The Neumann gap of a polyomino of 13 squares

· · · A · · ·
B · · C D E ·
F G H I J K L
· · · · · M ·

With ∂ψ/∂n = 0 on the boundary of these 13 unit squares, the continuum −∇² has λ₁ = 0. Bound λ₂. Where does the comparison with a graph lose?

Bounds are rounded outwards (lower ones down, upper ones up). Widths come from the printed bounds.

Let m be the mean of ψ on a square. Over adjacent pairs, Σ(m − m′)² ≤ ∫|∇ψ|², and the variance within the squares is at most ∫|∇ψ|²/π². Adding the variances between and within them gives 1/λ₂ ≤ 1/a + 1/π², where a is the gap of the squares' graph Laplacian.

Dropping DJ and EK leaves a tree. Join every pair of squares by its path. By Cauchy–Schwarz, 13/a is at most the largest total length of the paths through one link.

link | smaller side | sizes | each side's summed distances to it | total length
HI | BFGH | 4, 9 | 6, 17 | 4×9 + 9×6 + 4×17 = 158
IJ | JKLM | 4, 9 | 5, 18 | 4×9 + 9×5 + 4×18 = 153
CI | ACDE | 4, 9 | 4, 19 | 4×9 + 9×4 + 4×19 = 148
GH | BFG | 3, 10 | 3, 26 | 3×10 + 10×3 + 3×26 = 138
JK | KLM | 3, 10 | 2, 27 | 3×10 + 10×2 + 3×27 = 131
FG | BF | 2, 11 | 1, 36 | 2×11 + 11×1 + 2×36 = 105
CD | DE | 2, 11 | 1, 29 | 2×11 + 11×1 + 2×29 = 91
BF | B | 1, 12 | 0, 47 | 12 + 47 = 59
DE | E | 1, 12 | 0, 40 | 12 + 40 = 52
KL | L | 1, 12 | 0, 38 | 12 + 38 = 50
KM | M | 1, 12 | 0, 38 | 12 + 38 = 50
AC | A | 1, 12 | 0, 31 | 12 + 31 = 43

So a ≥ 13/158 and λ₂ ≥ 0.0815. The full Laplacian has the diagonal (1, 1, 3, 3, 2, 2, 2, 2, 3, 3, 4, 1, 1). With 0.129 taken off it, the pivots are 0.871, 0.871, 1.72, 2.29, 1.43, 0.723, 0.488, −0.180, 7.67, 2.07, 2.31, 0.438, 0.0097. Only H's is negative, so a > 0.129 and λ₂ ≥ 0.127. From above, try a bilinear ψ with these corner values:

  ·   ·   ·  −6  −6   ·   ·   ·
 24  24   ·  −5  −5  −9 −10   ·
 23  21  12   1  −5  −9 −11 −12
 22  19  12   3  −4 −10 −11 −12
  ·   ·   ·   ·   · −12 −11   ·

Summed from A to M, ∫|∇ψ|² = (6 + 34 + 144 + 96 + 16 + 52 + 394 + 610 + 268 + 154 + 16 + 6 + 10)/6 = 301, ∫ψ² = (1092 + 19060 + 504 + 1812 + 3430 + 16282 + 9412 + 2068 + 190 + 1840 + 3790 + 4764 + 4360)/36 = 5717/3 and ∫ψ = 1/2. Without its mean, ψ gives λ₂ ≤ 0.158. On triangles of diameter h, Crouzeix–Raviart elements with Liu's correction, and conforming linear ones, give these lower and upper bounds:

h | edges | lower | upper | width/upper | time
1 | 90 | 0.136 | 0.158 | 14% | 9 ms
1/2 | 336 | 0.1424 | 0.1509 | 5.6% | 20 ms
1/4 | 1296 | 0.1448 | 0.1482 | 2.3% | 30 ms
1/8 | 5088 | 0.1458 | 0.1472 | 0.95% | 0.2 s (also bounding λ₃ to λ₆)

Test each step on an accurate normalized trial state, of energy 0.1464 (uncertified). Its Σ(m − m′)² is 0.1302, which is 89% of that energy. Its means carry 98.9% of the norm, and their Rayleigh quotient on the graph is 0.132, against a ≈ 0.130. The largest jumps in m are 0.20 at GH, 0.19 at HI, 0.13 at FG and 0.12 at IJ.